A wire network of nine cells at flux 1/2 per square

· · 1 · ·
· 2 3 · ·
4 5 6 7 7
4 8 6 7 7
9 9 · · ·

Equal digits mark the unit squares of one cell, and thin wires follow the cells' outlines. With f = 1/2 flux quanta per square, bound the lowest eigenvalue λ of (−i d/ds − a)², where a is the vector potential along a wire and junctions are Kirchhoff. In a superconductor, λ sets the Little–Parks shift of Tc.

Bounds are rounded outwards (lower ones down, upper ones up). Percentages come from the printed bounds.

From the picture's lower left corner, the junctions are at A(2, 4), B(3, 4), C(1, 3), D(2, 3), E(3, 3), F(1, 2), G(2, 2), H(0, 1), I(1, 1), J(2, 1), K(3, 1). A ring of length P whose flux is δ from an integer costs at least (2πδ/P)². Share out each wire's kinetic energy among rings:

cells enclosed | wires | P | flux | level | share | share×level ≥
1 | AB AB′ | 4 | 1/2 | π²/16 | 1/10 | 0.0616
2 | AC AD CD | 4 | 1/2 | π²/16 | 1/10 | 0.0616
3, 6 | AB AD BE DG EK GJ JK | 8 | 3/2 | π²/64 | 3/10 | 0.0462
4, 8 | CF CH FG GJ HI IJ | 8 | 3/2 | π²/64 | 1/5 | 0.0308
8, 9 | FG FI GJ HI HJ | 8 | 3/2 | π²/64 | 1/5 | 0.0308
1, 2, 3 | AB′ AC BE CD DE | 8 | 3/2 | π²/64 | 1/10 | 0.0154
3, 6, 7 | AB AD BE DG EK′ GJ JK | 12 | 7/2 | π²/144 | 1/5 | 0.0137
4, 5, 9 | CD CH DG FG FI HJ IJ | 12 | 5/2 | π²/144 | 1/10 | 0.0068
4, 8, 9 | CF CH FG GJ HJ | 10 | 5/2 | π²/100 | 1/10 | 0.0098
6, 7, 8 | DE DG EK′ FG FI IJ JK | 12 | 7/2 | π²/144 | 2/5 | 0.0274
2, 5, 6, 7, 8 | AC AD CF DE EK′ FI IJ JK | 14 | 9/2 | π²/196 | 1/10 | 0.0050

No wire's shares may exceed 1 in all, and each wire collects share×level from every ring through it. The phase θ is for later.

wire | cells beside it | ℓ | θ = 2πf∫x dy | share used | cost per probability
AB | 1, 3 | 1 | 0 | 3/5 | 0.0616 + 0.0462 + 0.0137 = 0.1215
AB′ | 1 | 3 | −π | 1/5 | 0.0616 + 0.0154 = 0.0770
AC | 2 | 2 | −π | 3/10 | 0.0616 + 0.0154 + 0.0050 = 0.0820
AD | 2, 3 | 1 | −2π | 7/10 | 0.0616 + 0.0462 + 0.0137 + 0.0050 = 0.1265
BE | 3 | 1 | −3π | 3/5 | 0.0462 + 0.0154 + 0.0137 = 0.0753
CD | 2, 5 | 1 | 0 | 3/10 | 0.0616 + 0.0154 + 0.0068 = 0.0838
CF | 4, 5 | 1 | −π | 2/5 | 0.0308 + 0.0098 + 0.0050 = 0.0456
CH | 4 | 3 | 0 | 2/5 | 0.0308 + 0.0068 + 0.0098 = 0.0474
DE | 3, 6 | 1 | 0 | 3/5 | 0.0154 + 0.0274 + 0.0050 = 0.0478
DG | 5, 6 | 1 | −2π | 1 | 0.0462 + 0.0137 + 0.0068 + 0.0274 = 0.0941
EK | 6, 7 | 2 | −6π | 3/10 | 0.0462
EK′ | 7 | 6 | −10π | 7/10 | 0.0137 + 0.0274 + 0.0050 = 0.0461
FG | 5, 8 | 1 | 0 | 1 | 0.0308 + 0.0308 + 0.0068 + 0.0098 + 0.0274 = 0.1056
FI | 4, 8 | 1 | −π | 4/5 | 0.0308 + 0.0068 + 0.0274 + 0.0050 = 0.0700
GJ | 6, 8 | 1 | −2π | 1 | 0.0462 + 0.0308 + 0.0308 + 0.0137 + 0.0098 = 0.1313
HI | 4, 9 | 1 | 0 | 2/5 | 0.0308 + 0.0308 = 0.0616
HJ | 9 | 4 | 2π | 2/5 | 0.0308 + 0.0068 + 0.0098 = 0.0474
IJ | 8, 9 | 1 | 0 | 4/5 | 0.0308 + 0.0068 + 0.0274 + 0.0050 = 0.0700
JK | 6 | 1 | 0 | 1 | 0.0462 + 0.0137 + 0.0274 + 0.0050 = 0.0923

The cheapest wire bounds the whole, so λ ≥ 0.0456, set by CF. From above, London's trial state has constant modulus. If its phase winds (0, 0, 1, 1, 1, 1, 2, 0, 1) times around the cells, its loop currents 2πj obey Kirchhoff's equations, with lengths as resistances and winding − flux as the source:

4j₁ − j₃ = −1/2
4j₂ − j₃ − j₅ = −1/2
−j₁ − j₂ + 4j₃ − j₆ = 1 − 1/2
6j₄ − j₅ − j₈ − j₉ = 1 − 1
−j₂ − j₄ + 4j₅ − j₆ − j₈ = 1 − 1/2
−j₃ − j₅ + 6j₆ − 2j₇ − j₈ = 1 − 1
−2j₆ + 8j₇ = 2 − 2
−j₄ − j₅ − j₆ + 4j₈ − j₉ = −1/2
−j₄ − j₈ + 6j₉ = 1 − 1

Thus j ≈ (−0.10526, −0.08651, 0.07897, −0.00950, 0.07497, 0.00767, 0.00192, −0.11177, −0.02021), and Σj×(right side) ≈ 0.22874. Times 4π², over the total length 33, this gives λ ≤ 0.2737. The windings (0, 0, 1, 1, 0, 1, 2, 1, 1) give the next-lowest value, 0.3275.

Solving on each wire gives an exact count. The levels below k² number Σ⌊kℓ/π⌋ plus the negative pivots of the Hermitian matrix with diagonal Σ cot kℓ and off-diagonals −Σexp(iθ)/sin kℓ.

Here every kℓ is below π, so only the pivots count.

k | pivots, A to K | count
0.3119 | 8.33, 6.45, 7.95, 10.2, 4.79, 7.83, 7.05, 3.92, 4.62, 5.01, 0.00019 | 0
0.312 | 8.33, 6.45, 7.95, 10.2, 4.79, 7.83, 7.04, 3.92, 4.62, 5.00, −0.0033 | 1

The count gives 0.097281 ≤ λ ≤ 0.097344. The rings reach 47% of that upper bound, and London's exceeds it by 181%.

The three methods at this and other fields:

flux f | rings' bound, best shares | λ | London's bound | windings
1/20 | 0.0219 | 0.0381 to 0.0382 | 0.0394 | (0, 0, 0, 0, 0, 0, 0, 0, 0)
1/10 | 0.0493 | 0.111 to 0.112 | 0.136 | (0, 0, 0, 0, 0, 0, 1, 0, 0)
1/5 | 0.0400 | 0.130 to 0.131 | 0.229 | (0, 0, 0, 1, 0, 1, 1, 0, 0)
3/10 | 0.0389 | 0.131 to 0.132 | 0.266 | (0, 0, 0, 1, 0, 1, 1, 0, 1)
2/5 | 0.0600 | 0.151 to 0.152 | 0.320 | (0, 1, 0, 1, 0, 1, 2, 0, 1)
1/2 | 0.0468 | 0.097281 to 0.097344 | 0.274 | (0, 0, 1, 1, 1, 1, 2, 0, 1)